An SU(N) antiferromagnet on a graph of six sites and ten bonds

Each site has one of N colours A, B, …, and Pᵢⱼ swaps two sites. Enclose the lowest eigenvalue E₀ of
  (a) H = P₁₂ + P₁₃ + 2P₁₄ + 2P₂₄ + P₂₅ + P₃₄ + 2P₃₅ + P₃₆ + P₄₅ + P₅₆, with N = 4
  (b) H = 4P₁₂ + 4P₁₃ + 4P₁₄ + P₂₄ + P₂₅ + 4P₃₄ + 4P₃₅ + 4P₃₆ + 3P₄₅ + 4P₅₆, with N = 3
  (c) H = 4P₁₂ + P₁₃ + P₁₄ + P₂₄ + P₂₅ + 4P₃₄ + P₃₅ + 4P₃₆ + 4P₄₅ + 4P₅₆, with N = 3

Bounds are rounded outwards (lower ones down, upper ones up). Percentages come from the rounded numbers as printed.

(a) Each swap is ±1, so E₀ ≥ −13. A group of sites is classified by Young diagrams of at most N rows, written by their row lengths. The sum of the swaps of a new site with the group equals the content of the new box, its column minus its row (Jucys and Murphy). Too few colours forbid the lowest contents. The swaps of two new sites with a group add up to their two contents minus their own swap, which must be 1 if their boxes share a row and −1 if they share a column. Split H into the left sides of
  (1/2)(P₁₂ + P₁₃ + P₁₄ + P₂₅ + P₃₅ + P₄₅) ≥ −2: adding 1 and 5 to {2, 3, 4} gives at least 1 − 3 − 1 from (1, 1, 1), −2 − 3 + 1 from (2, 1), −1 + 0 − 1 from (3)
  (1/2)(P₁₂ + P₂₄ + P₂₅ + P₁₃ + P₃₄ + P₃₅) ≥ −2: adding 2 and 3 to {1, 4, 5} gives at least 1 − 3 − 1 from (1, 1, 1), −2 − 3 + 1 from (2, 1), −1 + 0 − 1 from (3)
  (1/2)(P₁₄ + P₂₄ + P₃₄ + P₄₅) ≥ −3/2: site 4's box has content at least 1 − N = −3
  P₁₄ + P₂₄ + P₃₅ + P₃₆ + P₅₆ ≥ −5
The shared terms add up: 1 + 1/2 + 1/2 = 2 for P₁₄, P₂₄, P₃₅; 1/2 + 1/2 = 1 for P₁₂, P₁₃, P₂₅, P₄₅, P₃₄. So E₀ ≥ −21/2 = −10.5.

For an upper bound, take the antisymmetric states of colours ABD on sites 1, 2 and 4; BCD on sites 3, 5 and 6. A swap is −1 within a group, and between groups its mean is the chance that the two colours agree. So ⟨H⟩ = −1 + 2/9 + 2·(−1) + 2·(−1) + 2/9 + 2/9 + 2·(−1) − 1 + 2/9 − 1 = −73/9 ≤ −8.1111.

Hence −10.5 ≤ E₀ ≤ −8.1111, a gap of 21% of the trial energy's depth below the spectrum's mean (at 13/4). Numerically (uncertified) E₀ ≈ −9.0567, so the lower bound has 60% of the slack.

(b) Each swap is ±1, so E₀ ≥ −33. Split H into the left sides of
  3(P₁₂ + P₁₃ + P₁₄) ≥ −6: site 1's box has content at least −2
  (1/2)(P₁₂ + P₁₃ + P₁₄ + P₂₅ + P₃₅ + P₄₅) ≥ −3/2: adding 1 and 5 to {2, 3, 4} gives at least 1 + 2 − 1 from (1, 1, 1), 0 − 2 − 1 from (2, 1), −1 + 0 − 1 from (3)
  (1/2)(P₁₂ + P₂₄ + P₂₅ + P₁₃ + P₃₄ + P₃₅) ≥ −3/2: adding 2 and 3 to {1, 4, 5} gives at least 1 + 2 − 1 from (1, 1, 1), 0 − 2 − 1 from (2, 1), −1 + 0 − 1 from (3)
  (5/4)(P₃₄ + P₃₆ + P₄₅ + P₅₆) ≥ −5/2: adding 3 and 5 to {4, 6} gives at least 1 − 2 − 1 from (1, 1), −1 + 0 − 1 from (2)
  (9/4)(P₃₄ + P₃₅ + P₃₆) ≥ −9/2: site 3's box has content at least −2
  (1/2)(P₁₄ + P₂₄ + P₄₅) ≥ −1: site 4's box has content at least −2
  (3/4)(P₃₅ + P₄₅ + P₅₆) ≥ −3/2: site 5's box has content at least −2
  (1/2)P₃₆ + 2P₅₆ ≥ −5/2
Here 1/2 + 5/4 + 9/4 = 4 for P₃₆, P₃₄; 2 + 5/4 + 3/4 = 4 for P₅₆; 3 + 1/2 + 1/2 = 4 for P₁₂, P₁₃, P₁₄; 1/2 + 1/2 = 1 for P₂₅, P₂₄; 1/2 + 1/2 + 9/4 + 3/4 = 4 for P₃₅; 1/2 + 5/4 + 1/2 + 3/4 = 3 for P₄₅. So E₀ ≥ −21.

For an upper bound, take the antisymmetric states of colours ABC on sites 1, 2 and 4; ABC on sites 3, 5 and 6. So ⟨H⟩ = 4·(−1) + 4·(1/3) + 4·(−1) − 1 + 1/3 + 4·(1/3) + 4·(−1) + 4·(−1) + 3·(1/3) + 4·(−1) = −17.

Hence −21 ≤ E₀ ≤ −17, a gap of 14% of the trial energy's depth below the spectrum's mean (at 11). Numerically E₀ ≈ −18.7306, so the lower bound has 57% of the slack.

(c) Each swap is ±1, so E₀ ≥ −25. Split H into the left sides of
  P₁₂ + P₁₃ + P₁₄ ≥ −2: site 1's box has content at least −2
  P₁₂ + P₂₄ + P₂₅ ≥ −2: site 2's box has content at least −2
  (7/2)(P₃₄ + P₃₆ + P₄₅ + P₅₆) ≥ −7: adding 3 and 5 to {4, 6} gives at least 1 − 2 − 1 from (1, 1), −1 + 0 − 1 from (2)
  (1/2)(P₃₄ + P₃₅ + P₃₆) ≥ −1: site 3's box has content at least −2
  (1/2)(P₃₅ + P₄₅ + P₅₆) ≥ −1: site 5's box has content at least −2
  2P₁₂ ≥ −2
Here 2 + 1 + 1 = 4 for P₁₂; 7/2 + 1/2 = 4 for P₃₄, P₃₆, P₄₅, P₅₆; 1/2 + 1/2 = 1 for P₃₅. So E₀ ≥ −15.

For an upper bound, take the antisymmetric states of colours ABC on sites 1, 2 and 4; ABC on sites 3, 5 and 6. So ⟨H⟩ = 4·(−1) + 1/3 − 1 − 1 + 1/3 + 4·(1/3) − 1 + 4·(−1) + 4·(1/3) + 4·(−1) = −35/3 ≤ −11.6666.

Hence −15 ≤ E₀ ≤ −11.6666, a gap of 17% of the trial energy's depth below the spectrum's mean (at 25/3). Numerically E₀ ≈ −13.5826, so the upper bound has 57% of the slack.